Casimir bounds for a Heisenberg magnet on a graph of six sites and eleven bonds

Site i has spin sᵢ and spin vector Sᵢ (ħ = 1). Enclose the lowest eigenvalue E₀ of
  (a) H = S₁·S₂ + S₁·S₃ + S₁·S₄ + S₁·S₅ + S₂·S₄ + S₂·S₆ + S₃·S₄ + S₃·S₅ + S₃·S₆ + S₄·S₅ + S₅·S₆, with all spins 1/2
  (b) H = 2S₁·S₂ + 3S₁·S₃ + 3S₁·S₄ + 3S₁·S₅ + 2S₂·S₄ + 3S₂·S₆ + 3S₃·S₄ + 3S₃·S₅ + 2S₃·S₆ + 3S₄·S₅ + 2S₅·S₆, with spin 1/2 on sites 1, 3, 4 and 5; 1 on sites 2 and 6

Bounds are rounded outwards (lower ones down, upper ones up). Percentages come from the rounded numbers as printed.

(a) Giving each term its own lowest eigenvalue, E₀ ≥ −33/4. Larger blocks can do better, and the addition of angular momenta solves some of them.

If the spins of two groups of sites add up to p ≥ q, the scalar product of their spin vectors is at least −q(p + 1). Allowing stars (a site with some of its neighbours), write H as the sum of the left sides in
  (1/2)S₁·(S₂ + S₃ + S₄ + S₅) ≥ −(1/2)·(1/2)·3 = −3/4
  (1/2)S₂·(S₁ + S₄ + S₆) ≥ −(1/2)·(1/2)·(5/2) = −5/8
  (1/2)S₃·(S₁ + S₄ + S₅ + S₆) ≥ −3/4
  (1/2)S₄·(S₁ + S₂ + S₃ + S₅) ≥ −3/4
  (1/2)S₅·(S₁ + S₃ + S₄ + S₆) ≥ −3/4
  (1/2)S₆·(S₂ + S₃ + S₅) ≥ −5/8
The shared terms add up: 1/2 + 1/2 = 1 for S₁·S₂, S₁·S₃, S₁·S₄, S₁·S₅, S₂·S₄, S₂·S₆, S₃·S₄, S₃·S₅, S₃·S₆, S₄·S₅, S₅·S₆. So E₀ ≥ −17/4 = −4.25.

Over all pairs of a group with total spin S, Σ Sᵢ·Sⱼ = [S(S+1) − Σ sᵢ(sᵢ+1)]/2. Allowing fully connected groups, write H as the sum of the left sides in
  (1/3)S₁·(S₂ + S₃ + S₅) ≥ −(1/3)·(1/2)·(5/2) = −5/12
  (1/3)S₂·(S₁ + S₄ + S₆) ≥ −5/12
  (1/3)S₄·(S₂ + S₃ + S₅) ≥ −5/12
  (2/3)S₆·(S₂ + S₃ + S₅) ≥ −(2/3)·(1/2)·(5/2) = −5/6
  (1/3)[S₁·S₂ + S₁·S₄ + S₂·S₄] ≥ (1/3)(3/4 − 3·(3/4))/2 = −1/4
  (2/3)[S₁·S₃ + S₁·S₄ + S₁·S₅ + S₃·S₄ + S₃·S₅ + S₄·S₅] ≥ (2/3)(0 − 4·(3/4))/2 = −1
  (1/3)[S₃·S₅ + S₃·S₆ + S₅·S₆] ≥ −1/4
Here 1/3 + 1/3 + 1/3 = 1 for S₁·S₂, S₂·S₄; 1/3 + 2/3 = 1 for S₁·S₃, S₁·S₅, S₂·S₆, S₃·S₄, S₄·S₅, S₁·S₄; 2/3 + 1/3 = 1 for S₃·S₆, S₅·S₆, S₃·S₅. So E₀ ≥ −43/12 ≥ −3.5834. Allowing bipartite blocks (two groups with every bond between them) gains nothing.

For an upper bound, take the state with
  S₂ + S₃ + S₅ (spin 3/2) and S₁ + S₄ + S₆ (spin 3/2) coupled to spin 0, with scalar product −15/4
In a group of sites at its largest spin p, Sᵢ acts as sᵢ/p times the group's spin, and an inner bond gives sᵢsⱼ. This gives ⟨H⟩ = −5/12 − 5/12 + 1/4 − 5/12 − 5/12 − 5/12 − 5/12 + 1/4 − 5/12 − 5/12 − 5/12 = −13/4 = −3.25.

Hence −3.5834 ≤ E₀ ≤ −3.25, a gap of 10% of the trial energy's depth below the spectrum's mean (at 0). Numerically (uncertified) E₀ ≈ −3.2500, so the lower bound has all of the slack.

(b) Term by term, E₀ ≥ −55/2.

Allowing stars, write H as the sum of the left sides in
  2S₂·S₆ ≥ −2·1·2 = −4
  (3/2)S₁·(S₂ + S₃ + S₄ + S₅) ≥ −(3/2)·(1/2)·(7/2) = −21/8
  (1/2)S₂·(S₁ + S₄ + S₆) ≥ −(1/2)·1·3 = −3/2
  (3/2)S₃·(S₁ + S₄ + S₅ + S₆) ≥ −21/8
  (3/2)S₄·(S₁ + S₂ + S₃ + S₅) ≥ −21/8
  (3/2)S₅·(S₁ + S₃ + S₄ + S₆) ≥ −21/8
  (1/2)S₆·(S₂ + S₃ + S₅) ≥ −3/2
Here 2 + 1/2 + 1/2 = 3 for S₂·S₆; 3/2 + 1/2 = 2 for S₁·S₂, S₃·S₆, S₅·S₆; 3/2 + 3/2 = 3 for S₁·S₃, S₁·S₄, S₁·S₅, S₃·S₄, S₃·S₅, S₄·S₅; 1/2 + 3/2 = 2 for S₂·S₄. So E₀ ≥ −35/2 = −17.5.

Allowing fully connected groups, write H as the sum of the left sides in
  (1/3)S₁·(S₂ + S₃ + S₅) ≥ −(1/3)·(1/2)·3 = −1/2
  (4/3)S₂·(S₁ + S₄ + S₆) ≥ −(4/3)·1·3 = −4
  (1/3)S₄·(S₂ + S₃ + S₅) ≥ −1/2
  (5/3)S₆·(S₂ + S₃ + S₅) ≥ −(5/3)·1·3 = −5
  (1/3)[S₁·S₂ + S₁·S₄ + S₂·S₄] ≥ (1/3)(0 − 2·(3/4) − 2)/2 = −7/12
  (8/3)[S₁·S₃ + S₁·S₄ + S₁·S₅ + S₃·S₄ + S₃·S₅ + S₄·S₅] ≥ (8/3)(0 − 4·(3/4))/2 = −4
  (1/3)[S₃·S₅ + S₃·S₆ + S₅·S₆] ≥ −7/12
Here 1/3 + 4/3 + 1/3 = 2 for S₁·S₂; 1/3 + 8/3 = 3 for S₁·S₃, S₁·S₅, S₃·S₄, S₄·S₅, S₁·S₄; 4/3 + 1/3 + 1/3 = 2 for S₂·S₄; 4/3 + 5/3 = 3 for S₂·S₆; 5/3 + 1/3 = 2 for S₃·S₆, S₅·S₆; 8/3 + 1/3 = 3 for S₃·S₅. So E₀ ≥ −91/6 ≥ −15.1667. Allowing bipartite blocks gains nothing.

For an upper bound, take the state with
  S₂ + S₃ + S₅ (spin 2) and S₁ + S₄ + S₆ (spin 2) coupled to spin 0, with scalar product −6
This gives ⟨H⟩ = 2·(−3/4) + 3·(−3/8) + 3·(1/4) + 3·(−3/8) + 2·(−3/4) + 3·(−3/2) + 3·(−3/8) + 3·(1/4) + 2·(−3/4) + 3·(−3/8) + 2·(−3/4) = −27/2 = −13.5.

Hence −15.1667 ≤ E₀ ≤ −13.5, a gap of 12% of the trial energy's depth below the spectrum's mean (at 0). Numerically E₀ ≈ −13.6698, so the lower bound has 90% of the slack.